An organic radical with 6 nuclei, in a field

An electron spin 1/2 has H = 70 Sᶻ + Σ A S·I (model values, MHz) with 1 × ³¹P (I = 1/2, A = 50), 2 × ¹⁹F (I = 1/2, A = 24) and 3 × ¹⁹F (I = 1/2, A = 12). Bound the lowest energy E at M = Sᶻ + Σ Iᶻ = −3/2 and 1/2.

Bounds are rounded outwards (lower ones down, upper ones up), and the pieces' minima and the coefficients in Hψ/ψ are rounded down. Gains and percentages come from the printed bounds.

A star of bonds has no sign problem, so by Perron–Frobenius each group's total spin K is maximal in the lowest state, K = (1/2, 1, 3/2). Give each a piece A S·K + βSᶻ − μm, with m = Sᶻ + Kᶻ. These sum to H − μM if Σβ = 70 + 2μ, and then E ≥ μM + the sum of their minima. Their lower Breit–Rabi levels are −A/4 − μm − ½√(A²(K+½)² + 2Aβm + β²), or AK/2 ± β/2 − μm in the stretched states m = ±(K+½). With μ = 0, β = (45, 18, 7) gives E ≥ −46.135 − 28.650 − 17.081 = −91.866 at every M.

Barta's bound is E ≥ min Hψ/ψ for any ψ > 0, with the off-diagonal elements made negative. View a group as 2K qubits with n up, and take ψ = Π zⁿ. To the diagonal energy, flip-flops add −Σ|A|z(2K − n)/2 with the electron up, and −Σ|A|n/(2z) with it down.

M = −3/2. The basis state Sᶻ = −1/2, Kᶻ = (1/2, 0, −3/2) gives E ≤ −(70 + 50×1/2 − 12×3/2)/2 = −38.5. With μ = −16.4 the minima are:
  A = 50, β = 8, at m = 0: −12.5 − ½√(50² + 8²) ≥ −37.818
  A = 24, β = 17.2, at m = −1/2: −6 − 8.2 − ½√(36² − 412.8 + 17.2²) ≥ −31.369
  A = 12, β = 12, at m = −2 (stretched): 9 − 6 − 32.8 ≥ −29.800
So E ≥ −37.818 − 31.369 − 29.800 + 24.6 = −74.387. With z = (1.65, 1.11, 0.357), Hψ/ψ is at least:
  electron up, Σn = 1: −72.816 + 66.25n₁ + 25.32n₂ + 8.142n₃, least at (0, 0, 1): −64.674
  electron down, Σn = 2: −1.5 − 40.152n₁ − 22.811n₂ − 22.807n₃, least at (1, 1, 0): −64.463
So E ≥ −64.674 by Barta. Diagonalizing 8 states certifies [−54.7358, −54.7357], with ⟨Kᶻ⟩ ≈ (0.24, −0.13, −1.33).

M = 1/2. The basis state Sᶻ = −1/2, Kᶻ = (1/2, 1, −1/2) gives E ≤ −(70 + 50×1/2 + 24×1 − 12×1/2)/2 = −56.5. With μ = −4 the minima are:
  A = 50, β = 32, at m = 0: −12.5 − ½√(50² + 32²) ≥ −42.182
  A = 24, β = 13, at m = 1/2: −6 + 2 − ½√(36² + 312 + 13²) ≥ −25.078
  A = 12, β = 17, at m = 0: −3 − ½√(24² + 17²) ≥ −17.706
So E ≥ −42.182 − 25.078 − 17.706 − 2 = −86.966. With z = (2, 2.1, 5.2), Hψ/ψ is at least:
  electron up, Σn = 3: −192.5 + 75n₁ + 37.2n₂ + 37.2n₃, least at (0, 2, 1): −80.9
  electron down, Σn = 4: −1.5 − 37.5n₁ − 17.715n₂ − 7.154n₃, least at (1, 2, 1): −81.584
So E ≥ −81.584 by Barta. Diagonalizing 11 states certifies [−67.740, −67.739], with ⟨Kᶻ⟩ ≈ (0.39, 0.78, −0.29).

Each bound's distance from the upper end of E's enclosure, relative to that end's gain below the basis state. The last two bounds optimize a log ψ that is quadratic in the n's:
M | gain | pieces | Barta | quadratic, lower | quadratic, upper
−3/2 | 16.2357 | 121% | 61% | −54.7358 (<0.01%) | −54.7357 (<0.01%)
1/2 | 11.239 | 171% | 123% | −68.58 (7.5%) | −67.704 (0.31%)